# Onsager's bound, improved by the squares of the random-phase approximation: one C–Se σ bond and two lone pairs of selenoformaldehyde

Selenoformaldehyde (CH₂Se, SMILES C=[Se]). Bond lengths in Å: C–Se 1.74. We keep 6 electrons in 4 localized RHF/def2-SVP orbitals, and freeze the other 36. Filled in the mean field: 1 = σ(C–Se), 2 = s(Se), 3 = p(Se). Empty: 4 = σ*(C–Se). The exchange integrals (pq|pq) listed below are rounded up, to keep the repulsion positive.

H = Σ h_pq E_pq + ½ Σ (pq|rs) (E_pq E_rs − δ_qr E_ps), where E_pq = a†_p↑ a_q↑ + a†_p↓ a_q↓. It is defined by these rounded integrals, in units of 5 millihartree, with h_pq = h_qp and (pq|rs) = (qp|rs) = (rs|pq). Any others are zero.
h11 = −562, h22 = −526, h33 = −445, h44 = −380, h12 = −44, h14 = 24, h24 = 24
(11|11) = 130, (11|22) = 67, (11|33) = 73, (11|44) = 104, (22|22) = 102, (22|33) = 84, (22|44) = 73, (33|33) = 85, (33|44) = 71, (44|44) = 95
(12|12) = 3, (13|13) = 5, (14|14) = 24, (23|23) = 17, (24|24) = 10, (34|34) = 5
(11|12) = 5, (11|14) = 15, (11|24) = −15, (22|12) = −1, (22|14) = −14, (22|24) = 6, (33|12) = 3, (33|14) = −10, (33|24) = −3, (44|12) = 2, (44|14) = 10, (44|24) = −8
(12|14) = −3, (12|24) = −4, (13|23) = 4, (13|34) = −4, (14|24) = −3, (23|34) = −4

Proved bounds are rounded outwards, the gaps between them come from the printed numbers, and a number after “at most” is rounded up. Means, estimates and other approximate numbers below are rounded one at a time, so a list of them can miss its exact total in the last digit, and one that shows as zero may just be small. The bounds and gains that are used to compare choices come from unrounded coefficients, so a proof with rounded ones can differ from them. Choices that are combined are tuned again together, so their gains do not simply add.

The aim is to bound the lowest energy E of 6 electrons from below, by writing H as nonnegative operators plus a one-electron operator. Write E12 for E_pq with p = 1 and q = 2, n1 = E11, T12 = E12 + E21 and |A|² = A†A.

## The repulsion as a sum of squares

Measure the densities from their mean-field values: δn1 = n1 − 2, δn2 = n2 − 2, δn3 = n3 − 2 and δn4 = n4. Let X_pq be δn_p for p = q and T_pq for p < q, and W = ½ Σ (pq|rs) X_pq X_rs, summed over p ≤ q and r ≤ s. Then H − W = Σ h_pq E_pq + J − S. Here J is the mean field's Hartree potential less its Hartree energy, and S = ½ Σ (pr|rq) E_pq is the self-interaction:
J = −1530 + 540 n1 + 506 n2 + 484 n3 + 496 n4 + 14 T12 − 18 T14 − 24 T24
S = 81 n1 + 66 n2 + 56 n3 + 67 n4 + 2.5 T12 + 8.5 T14 − 4.5 T24

Completing the square in each X in turn (a Cholesky factorization) writes W as a sum of squares of Hermitian operators, whose weights are all positive: δn1 65, δn2 34, δn3 6.1, δn4 3.1, T12 0.97, T13 2.5, T14 2.8, T23 6.9, T24 1.1, T34 0.88. Dropping W, as Onsager did, leaves
H ≥ −1530 − 103 n1 − 86 n2 − 17 n3 + 49 n4 − 32.5 T12 − 2.5 T14 + 4.5 T24
A one-electron operator is least when the lowest eigenvectors of its matrix are filled with two electrons each. Its eigenvalues, rounded down, are −128.1, −61.15, −17 and 49.23, so E ≥ −1530 − 2·128.1 − 2·61.15 − 2·17 = −1942.5. Here and below, weights and slacks are shown rounded, but the weights' signs and the bounds on the eigenvalues were checked in exact arithmetic.

## A trial state

H is small enough to diagonalize numerically, so we use the ground state and its energy to choose a short trial state, allowing up to seven configurations and 26 determinants in all. For an upper bound, mix these configurations, where |↑↓22⟩ means a†_1↑ a†_2↓ a†_3↑ a†_3↓ a†_4↑ a†_4↓ acting on the vacuum, and so on:
φ1 = |2220⟩
φ2 = |0222⟩
φ3 = |2022⟩
φ4 = |↑↓22⟩ − |↓↑22⟩
The determinant |2220⟩ has the energy −2·562 − 2·526 − 2·445 + 130 + 102 + 85 + 4·67 + 4·73 + 4·84 − 2·3 − 2·5 − 2·17 = −1903. By the Slater–Condon rules, the lower triangle of ⟨φi|H + 1903|φj⟩ is
φ1: 0
φ2: 24, 331
φ3: 10, 3, 363
φ4: 6, −72, −60, 602
Take ψ = 100 φ1 − 8 φ2 − 3 φ3 − 2 φ4. Then ⟨ψ|H + 1903|ψ⟩ = −22821 and ⟨ψ|ψ⟩ = 10081, so E ≤ −1903 − 22821/10081 ≤ −1905.26.

## Where the slack is

Dropping W treats every X as if it could stay at zero. But in |2220⟩ a transition density T_ia, from an orbital i to an emptier orbital a, has ⟨T_ia²⟩ = n_i − n_a, so the loss should be near ½ Σ (n_i − n_a)(ia|ia) = 24 + 10 + 5 = 39. The bounds are in fact about 37.24 apart, of which ⟨W⟩ in ψ is 34.62, and 2.62 is the one-electron operator's mean in ψ above its minimum.

## Squares that nearly vanish on the ground state

The de-excitation E_ia gives zero on the mean-field state, so a square built around it wastes little. With a little T_ia added, w E_ia + c T_ia = (w + c) E_ia + c E_ai has the form of an annihilation operator of the random-phase approximation. For any C = Σ c_pq X_pq and w > 0,
|w E_ia + C|²/w = w E_ai E_ia + ½ (T_ia C + C T_ia) + C²/w + ½ [E_ai − E_ia, C].
The two middle terms come out of W. The commutator is a one-electron operator, by [E_pq, E_rs] = δ_qr E_ps − δ_ps E_rq. The first term has to be paid for by the gap between the two orbitals' levels, which are the coefficients of n_i and n_a in the bound on H above. The operator E_ai E_ia is at most 2, and vanishes if a is empty or i is full, so for any split w = u + v with u, v ≥ 0,
2u (2 − n_i) + 2v n_a − w E_ai E_ia ≥ 0.
Subtracting this from H raises level i by 2u and lowers level a by 2v. For an estimate take C = c T_ia alone. It uses up the term ½ K T_ia² of W, where K = (ia|ia), when c + c²/w = K/2, and its commutator c (n_a − n_i) then gains c for each electron that i has more than a. The levels meet when 2w + 2c reaches their gap Δ, which gives c = KΔ/(2K + 2Δ).

| excitation i → a | K | Δ | c | w | estimated gain |
| --- | --- | --- | --- | --- | --- |
| 1 → 4 | 24 | 152 | 10.36 | 65.6 | 20.7 |
| 2 → 4 | 10 | 135 | 4.66 | 62.8 | 9.3 |
| 3 → 4 | 5 | 66 | 2.3 | 30.7 | 4.6 |

Excitations that share an orbital have to share its distance from the Fermi level, so begin with the best set that share none, leaving out any that gains under a tenth as much as the largest. That is 1 → 4 alone, for an estimated gain of 20.7. Once T_ia² is used up, W can stay positive only if its other terms with T_ia go too. So each further X_pq enters C with about (ia|pq)/(1 + 2c/w), less whatever any other squares already take of that coupling. Since all the levels have to fit around one Fermi level, we take w and its split into u and v from a numerical optimization of every coefficient, and then tune them to suit this rule for C.

For 1 → 4 take u = 41 and v = 0:
164 − 82 n1 − 41 E41E14 ≥ 0
|41 E14 + C14|²/41 ≥ 0, with C14 = 9.7 T14 + 10.2 δn1 − 9.5 δn2 − 6.8 δn3 + 6.8 δn4 − 2 T12 − 2 T24
½ [E41 − E14, C14] = −9.7 n1 + 9.7 n4 + T12 + 1.7 T14 − T24

Subtract all these nonnegative operators from H. An exact Cholesky factorization confirms that what remains of W is still a sum of squares. Its terms in the T_ia² are roughly
0.0051 T14² + 4.9 T24² + 2.5 T34²
Dropping it leaves
H ≥ −1694 − 11.3 n1 − 86 n2 − 17 n3 + 39.3 n4 − 33.5 T12 − 4.2 T14 + 5.5 T24
Its eigenvalues, rounded down, are −98.92, −17, 0.62 and 40.28, so E ≥ −1694 − 2·98.92 − 2·17 + 2·0.62 = −1924.6.

The lower bound is at most 19.34 below the upper bound. Evaluating each nonnegative part in ψ shows where that slack lies.

| part | slack |
| --- | --- |
| the bound on E41E14 | 0.55 |
| the square for 1 → 4 | 1.59 |
| what remains of W | 14.48 |
| the one-electron part | 2.71 |
| rounding of the total and of the rows above | 0.01 |

## What to add next

- A square for another excitation takes its exchange integral out of W, but competes for the same gaps.
- The bound on E_ai E_ia is loose when both electrons have moved from i to a. Squares of pair operators can put that slack to use. A plain square leaves a loss of K − 2c = K²/(K + Δ), which is roughly twice the pair's true correlation energy, so they should win back about half of that.
- Any sum q of the δn is an integer, so q(q + 1) ≥ 0 and q(q − 1) ≥ 0. Subtracting a multiple of the first spends some of W to lower those orbitals' levels, and of the second to raise them, which can leave more room for u and v.
- A leftover term in T_ia lets the one-electron part mix i and a without paying any repulsion. Centring the squares on another density adds that density's potential, which can cancel the term.

With every coefficient optimized numerically, the inequalities used so far would give about −1924.42. The table has a selection of candidates. The last column is how much each candidate would add to that, optimized in the same way (computed, not proved).

| candidate | evidence | gain |
| --- | --- | --- |
| a square for 2 → 4 | what remains of W's T24² term is 9.2 in ψ, and level 4 is now 125.3 above level 2 | 10.45 |
| a square for 3 → 4 | what remains of W's T34² term is 5.0 in ψ, and level 4 is now 56.3 above level 3 | 4.86 |
| pair squares for 1 → 4 | ½ K²/(K + Δ) ≈ 1.64 | 1.62 |
| a downward shift of levels 1 and 4 | now at −11.3 and 39.3 | 0.00 |
| an upward shift of levels 1 and 4 | now at −11.3 and 39.3 | 0.11 |
| new centres | T14 has the coefficient −4.2, and level 4 is now 50.6 above level 1 | 2.35 |

Go through the best candidates in order of gain, keeping each that still adds enough to those already kept, up to three now and two more in a second and last round. What counts as enough is set afresh in each round, from its best gain and the distance to the upper bound. Take a square for 2 → 4 and a square for 3 → 4, for a bound of about −1909.25. We also tried new centres on top of the two taken, but the gain was only 0.55.

After that the others would add: pair squares for 1 → 4, 1.47; a downward shift of levels 1 and 4, 0.00; an upward shift of levels 1 and 4, 0.13; new centres, 0.55.

Take pair squares for 1 → 4 and new centres as well, for a bound of about −1907.12.

## The improved proof

Start again from Onsager's form of H, with new weights and with operators D in place of the C. The weights are found as before, and the D follow the same rule as the C. With that rule and the rounding, the proof can fall short of the optimized bound.

With the pair operator P_p = a_p↓ a_p↑, the bound on E_ai E_ia still holds after subtracting 2u |P_i†|² + 2v |P_a|². Put in their place 2u |P_i† + t P_a†|² + 2v |P_a + t P_i|², which nearly vanish if −t is near the amplitude for moving the pair from i to a. Since 2 (P_a†P_i + P_i†P_a) = T_ia² − 2 E_ai E_ia + n_a − n_i, 2|P_i|² ≤ n_i and 2|P_a†|² ≤ 2 − n_a, that gives
2u (2 − n_i) + 2v n_a + ½ s (T_ia² + n_a − n_i) + u t² (2 − n_a) + v t² n_i − w E_ai E_ia ≥ 0,
where s = 2 (u + v) t and w = u + v + s. We round u t² and v t² up.

For 1 → 4 take u = 48, v = 0 and s = 9.8, so that t ≈ 0.10:
193.02 − 100.9 n1 + 4.39 n4 + 4.9 T14² − 57.8 E41E14 ≥ 0
|57.8 E14 + D14|²/57.8 ≥ 0, with D14 = 6.37 T14 + 11.8 δn1 − 11.3 δn2 − 8.3 δn3 + 7.9 δn4 − 2.6 T12 − 1.5 T24
½ [E41 − E14, D14] = −6.37 n1 + 6.37 n4 + 0.75 T12 + 1.95 T14 − 1.3 T24

For 2 → 4 take u = 36.1 and v = 0:
144.4 − 72.2 n2 − 36.1 E42E24 ≥ 0
|36.1 E24 + D24|²/36.1 ≥ 0, with D24 = 4.41 T24 − 11.6 δn1 + 4.3 δn2 − 2.8 δn3 − 6.1 δn4 − 3.3 T12 − 0.94 T14
½ [E42 − E24, D24] = −4.41 n2 + 4.41 n4 + 0.47 T12 − 1.65 T14 + 5.2 T24

For 3 → 4 take u = 23.7 and v = 0:
94.8 − 47.4 n3 − 23.7 E43E34 ≥ 0
|23.7 E34 + D34|²/23.7 ≥ 0, with D34 = 2.28 T34 − 3.4 T13 − 3.4 T23
½ [E43 − E34, D34] = −2.28 n3 + 2.28 n4 − 1.7 T14 − 1.7 T24

To recentre, replace each X by X − x in the D and in what remains of W, and each E_ia in its square by E_ia − x_ia/2. These squares stay nonnegative, and the commutators don't change. The x are tuned numerically along with the weights, and x_ia tends to have the opposite sign to the leftover coefficient of T_ia:
−0.02 for δn1, −0.02 for δn2, 0.04 for δn4, −0.02 for T12, 0.02 for T14, −0.06 for T24
The old squares minus the new ones is linear in the X, and joins the one-electron part. It is Σ (pq|rs) x_pq (X_rs − ½ x_rs) + ½ Σ (w − 2s) x_ia (T_ia − ½ x_ia). That comes to
0.19669 + 1.32 n1 − 1.08 n2 − 0.38 n3 + 0.9 n4 + 0.12 T12 + 1.482 T14 − 1.803 T24

Subtract all these nonnegative operators from H. An exact Cholesky factorization confirms that what remains of W is still a sum of squares. Its terms in the T_ia² are roughly
0.0035 T14² + 0.012 T24² + 0.00066 T34²
Dropping it leaves
H ≥ −1962.02331 + 5.59 n1 − 10.47 n2 + 32.3 n3 + 32.45 n4 − 33.6 T12 + 0.382 T14 + 0.497 T24
Its eigenvalues, rounded down, are −37, 32.1, 32.3 and 32.45, so E ≥ −1962.02331 − 2·37 + 2·32.1 + 2·32.3 = −1907.22331.

The lower bound is at most 1.97 below the upper bound. Evaluating each nonnegative part in ψ shows where that slack lies.

| part | slack |
| --- | --- |
| the bound on E41E14 | 0.10 |
| the square for 1 → 4 | 0.10 |
| the bound on E42E24 | 0.09 |
| the square for 2 → 4 | 0.65 |
| the bound on E43E34 | 0.00 |
| the square for 3 → 4 | 0.44 |
| what remains of W | 0.35 |
| the one-electron part | 0.22 |
| rounding of the total and of the rows above | 0.02 |

## Result

So, rounding outwards, −1907.23 ≤ E ≤ −1905.26 is proved for this Hamiltonian. The window is 1.97 wide (about 9.8 millihartree), against the 2.26 by which the upper bound lies below the mean-field determinant. Diagonalizing in floating point gives E ≈ −1905.40, which isn't part of the proof.

# The same method for one C–C π bond and one C–S σ bond of thioketene with its C1–C2 bond stretched to 1.45 Å

Thioketene (C₂H₂S, SMILES C=C=S, with its heavy atoms numbered from the left), with its C1–C2 bond stretched from 1.29 to 1.45 Å. Bond lengths in Å: C2–S 1.56. We keep 4 electrons in 4 localized RHF/cc-pVDZ orbitals, and freeze the other 26. Filled in the mean field: 1 = σ(C2–S), 2 = π(C1–C2). Empty: 3 = π*(C1–C2), 4 = σ*(C2–S).

H = Σ h_pq E_pq + ½ Σ (pq|rs) (E_pq E_rs − δ_qr E_ps), where E_pq = a†_p↑ a_q↑ + a†_p↓ a_q↓. It is defined by these rounded integrals, in millihartree, with h_pq = h_qp and (pq|rs) = (qp|rs) = (rs|pq). Any others are zero.
h11 = −2344, h22 = −1505, h33 = −1332, h44 = −1126, h14 = −198, h23 = 220
(11|11) = 709, (11|22) = 343, (11|33) = 410, (11|44) = 578, (22|22) = 441, (22|33) = 430, (22|44) = 308, (33|33) = 455, (33|44) = 372, (44|44) = 535
(12|12) = 18, (13|13) = 27, (14|14) = 119, (23|23) = 127, (24|24) = 9, (34|34) = 24
(11|14) = 69, (11|23) = −125, (22|14) = 70, (22|23) = 10, (33|14) = 80, (33|23) = −25, (44|14) = 37, (44|23) = −107
(12|13) = −20, (12|24) = 11, (12|34) = −19, (13|24) = −14, (13|34) = 22, (14|23) = −40, (24|34) = −13

The aim is to bound the lowest energy E of 4 electrons from below, by writing H as nonnegative operators plus a one-electron operator.

## The repulsion as a sum of squares

Measure the densities from their mean-field values: δn1 = n1 − 2, δn2 = n2 − 2, δn3 = n3 and δn4 = n4. Then H − W = Σ h_pq E_pq + J − S.
J = −3672 + 2104 n1 + 1568 n2 + 1680 n3 + 1772 n4 + 278 T14 − 230 T23
S = 436.5 n1 + 297.5 n2 + 316.5 n3 + 343.5 n4 + 69.5 T14 − 24 T23

Completing the square in each X in turn (a Cholesky factorization) writes W as a sum of squares of Hermitian operators, whose weights are all positive: δn1 355, δn2 138, δn3 11, δn4 26, T12 9.0, T13 2.4, T14 44, T23 33, T24 0.81, T34 1.5. Dropping W, as Onsager did, leaves
H ≥ −3672 − 676.5 n1 − 234.5 n2 + 31.5 n3 + 302.5 n4 + 10.5 T14 + 14 T23
Its eigenvalues, rounded down, are −676.7, −235.3, 32.2 and 302.6, so E ≥ −3672 − 2·676.7 − 2·235.3 = −5496.

## A trial state

H is small enough to diagonalize numerically, so we use the ground state and its energy to choose a short trial state, allowing up to seven configurations and 26 determinants in all. For an upper bound, mix these configurations, where |2200⟩ means a†_1↑ a†_1↓ a†_2↑ a†_2↓ acting on the vacuum, and so on:
φ1 = |2200⟩
φ2 = |2020⟩
φ3 = |0202⟩
φ4 = |↑↑↓↓⟩ − 2|↑↓↑↓⟩ + |↑↓↓↑⟩ + |↓↑↑↓⟩ − 2|↓↑↓↑⟩ + |↓↓↑↑⟩
φ5 = |0022⟩
The determinant |2200⟩ has the energy −2·2344 − 2·1505 + 709 + 441 + 4·343 − 2·18 = −5212. By the Slater–Condon rules, the lower triangle of ⟨φi|H + 5212|φj⟩ is
φ1: 0
φ2: 127, 610
φ3: 119, 0, 2140
φ4: −240, −126, −126, 17448
φ5: 0, 119, 127, −240, 2726
Take ψ = 100 φ1 − 20 φ2 − 5 φ3 + φ4 + φ5. Then ⟨ψ|H + 5212|ψ⟩ = −357536 and ⟨ψ|ψ⟩ = 10438, so E ≤ −5212 − 357536/10438 ≤ −5246.2.

## Where the slack is

Dropping W treats every X as if it could stay at zero. But in |2200⟩ a transition density T_ia, from an orbital i to an emptier orbital a, has ⟨T_ia²⟩ = n_i − n_a, so the loss should be near ½ Σ (n_i − n_a)(ia|ia) = 27 + 119 + 127 + 9 = 282. The bounds are in fact about 249.8 apart, of which ⟨W⟩ in ψ is 221.0, and 28.7 is the one-electron operator's mean in ψ above its minimum. Rounding accounts for the remaining 0.1.

## Squares that nearly vanish on the ground state

| excitation i → a | K | Δ | c | w | estimated gain |
| --- | --- | --- | --- | --- | --- |
| 1 → 3 | 27 | 708 | 13 | 341 | 26 |
| 1 → 4 | 119 | 979 | 53.1 | 436 | 106 |
| 2 → 3 | 127 | 266 | 43 | 90 | 86 |
| 2 → 4 | 9 | 537 | 4.4 | 264 | 9 |

Excitations that share an orbital have to share its distance from the Fermi level, so begin with the best set that share none, leaving out any that gains under a tenth as much as the largest. That is 1 → 4 and 2 → 3, for an estimated gain of 192. Once T_ia² is used up, W can stay positive only if its other terms with T_ia go too. So each further X_pq enters C with about (ia|pq)/(1 + 2c/w), less whatever any other squares already take of that coupling.

For 1 → 4 take u = 250 and v = 170:
1000 − 500 n1 + 340 n4 − 420 E41E14 ≥ 0
|420 E14 + C14|²/420 ≥ 0, with C14 = 52.5 T14 + 50 δn1 + 57 δn2 + 63 δn3 + 25 δn4 − 24.4 T23
½ [E41 − E14, C14] = −52.5 n1 + 52.5 n4 + 12.5 T14

For 2 → 3 take u = 38 and v = 44:
152 − 76 n2 + 88 n3 − 82 E32E23 ≥ 0
|82 E23 + C23|²/82 ≥ 0, with C23 = 41.2 T23 − 59 δn1 + 8 δn2 − 9 δn3 − 52 δn4 − 4.8 T14
½ [E32 − E23, C23] = −41.2 n2 + 41.2 n3 + 8.5 T23

Subtract all these nonnegative operators from H. An exact Cholesky factorization confirms that what remains of W is still a sum of squares. Its terms in the T_ia² are roughly
14 T13² + 0.16 T14² + 0.18 T23² + 4.5 T24²
Dropping it leaves
H ≥ −4824 − 124 n1 − 117.3 n2 − 97.7 n3 − 90 n4 − 2 T14 + 5.5 T23
Its eigenvalues, rounded down, are −124.2, −118.8, −96.3 and −89.9, so E ≥ −4824 − 2·124.2 − 2·118.8 = −5310.

The lower bound is at most 63.8 below the upper bound.

| part | slack |
| --- | --- |
| the bound on E41E14 | 2.3 |
| the square for 1 → 4 | 4.0 |
| the bound on E32E23 | 6.3 |
| the square for 2 → 3 | 7.0 |
| what remains of W | 38.9 |
| the one-electron part | 5.1 |
| rounding of the total and of the rows above | 0.2 |

## What to add next

With every coefficient optimized numerically, the inequalities used so far would give about −5307.9. The table has a selection of candidates. The last column is how much each candidate would add to that, optimized in the same way (computed, not proved).

| candidate | evidence | gain |
| --- | --- | --- |
| a square for 1 → 3 | what remains of W's T13² term is 26 in ψ, and level 3 is now 26 above level 1 | 11.9 |
| a square for 2 → 4 | what remains of W's T24² term is 9 in ψ, and level 4 is now 27 above level 2 | 9.4 |
| pair squares for 1 → 4 | ½ K²/(K + Δ) ≈ 6.4 | 5.3 |
| pair squares for 2 → 3 | ½ K²/(K + Δ) ≈ 20.5 | 14.2 |
| a downward shift of levels 2 and 3 | now at −117 and −98 | 0.0 |
| an upward shift of levels 2 and 3 | now at −117 and −98 | 0.0 |
| new centres | T23 has the coefficient 6, and level 3 is now 20 above level 2 | 4.4 |

Take pair squares for 2 → 3, a square for 1 → 3 and a square for 2 → 4, for a bound of about −5270.3.

After that the others would add: pair squares for 1 → 4, 6.6; a downward shift of levels 2 and 3, 0.0; an upward shift of levels 2 and 3, 0.0; new centres, 3.2.

Take pair squares for 1 → 4 and new centres as well, for a bound of about −5260.3.

## The improved proof

Start again from Onsager's form of H, with new weights and with operators D in place of the C.

For 1 → 4 take u = 151, v = 152 and s = 49, so that t ≈ 0.08:
606 − 325.5 n1 + 327.5 n4 + 24.5 T14² − 352 E41E14 ≥ 0
|352 E14 + D14|²/352 ≥ 0, with D14 = 31.6 T14 + 50 δn1 + 61 δn2 + 67 δn3 + 24 δn4 − 23.6 T23
½ [E41 − E14, D14] = −31.6 n1 + 31.6 n4 + 13 T14

For 2 → 3 take u = 36, v = 40 and s = 38, so that t ≈ 0.25:
148.6 − 88.5 n2 + 96.7 n3 + 19 T23² − 114 E32E23 ≥ 0
|114 E23 + D23|²/114 ≥ 0, with D23 = 33.2 T23 − 75 δn1 + 11 δn2 − 10 δn3 − 66 δn4 − 7.7 T14
½ [E32 − E23, D23] = −33.2 n2 + 33.2 n3 + 10.5 T23

For 1 → 3 take u = 95 and v = 0:
380 − 190 n1 − 95 E31E13 ≥ 0
|95 E13 + D13|²/95 ≥ 0, with D13 = 11.7 T13 − 15 T12 − 8.7 T24 + 16 T34
½ [E31 − E13, D13] = −11.7 n1 + 11.7 n3 − 8 T14 − 7.5 T23

For 2 → 4 take u = 0 and v = 28:
56 n4 − 28 E42E24 ≥ 0
|28 E24 + D24|²/28 ≥ 0, with D24 = 3.2 T24 + 7 T12 − 2.6 T13 − 8 T34
½ [E42 − E24, D24] = −3.2 n2 + 3.2 n4 + 3.5 T14 + 4 T23

To recentre, replace each X by X − x in the D and in what remains of W, and each E_ia in its square by E_ia − x_ia/2. The x are tuned numerically along with the weights, and x_ia tends to have the opposite sign to the leftover coefficient of T_ia:
−0.02 for δn1, −0.1 for δn2, 0.12 for δn3, 0.02 for δn4, −0.02 for T14, −0.02 for T23
The old squares minus the new ones is linear in the X, and joins the one-electron part. It is Σ (pq|rs) x_pq (X_rs − ½ x_rs) + ½ Σ (w − 2s) x_ia (T_ia − ½ x_ia). That comes to
−37.6134 + 13.4 n1 + 5.2 n2 + 9.74 n3 + 14.38 n4 − 2.16 T14 − 5.76 T23

Subtract all these nonnegative operators from H. An exact Cholesky factorization confirms that what remains of W is still a sum of squares. Its terms in the T_ia² are roughly
0.12 T13² + 0.043 T14² + 0.049 T23² + 0.14 T24²
Dropping it leaves
H ≥ −4844.2134 − 104.3 n1 − 104.4 n2 − 100.36 n3 − 101.42 n4 − 0.16 T14 + 1.24 T23
Its eigenvalues, rounded down, are −104.8, −104.4, −101.5 and −100.1, so E ≥ −4844.2134 − 2·104.8 − 2·104.4 = −5262.6134.

The lower bound is at most 16.5 below the upper bound.

| part | slack |
| --- | --- |
| the bound on E41E14 | 0.8 |
| the square for 1 → 4 | 1.2 |
| the bound on E32E23 | 0.5 |
| the square for 2 → 3 | 1.1 |
| the bound on E31E13 | 1.1 |
| the square for 1 → 3 | 4.6 |
| the bound on E42E24 | 0.3 |
| the square for 2 → 4 | 1.4 |
| what remains of W | 4.0 |
| the one-electron part | 1.3 |
| rounding of the total and of the rows above | 0.2 |

## Result

So, rounding outwards, −5262.7 ≤ E ≤ −5246.2 is proved for this Hamiltonian. The window is 16.5 millihartree wide, against the 34.2 by which the upper bound lies below the mean-field determinant. Diagonalizing in floating point gives E ≈ −5247.0, which isn't part of the proof.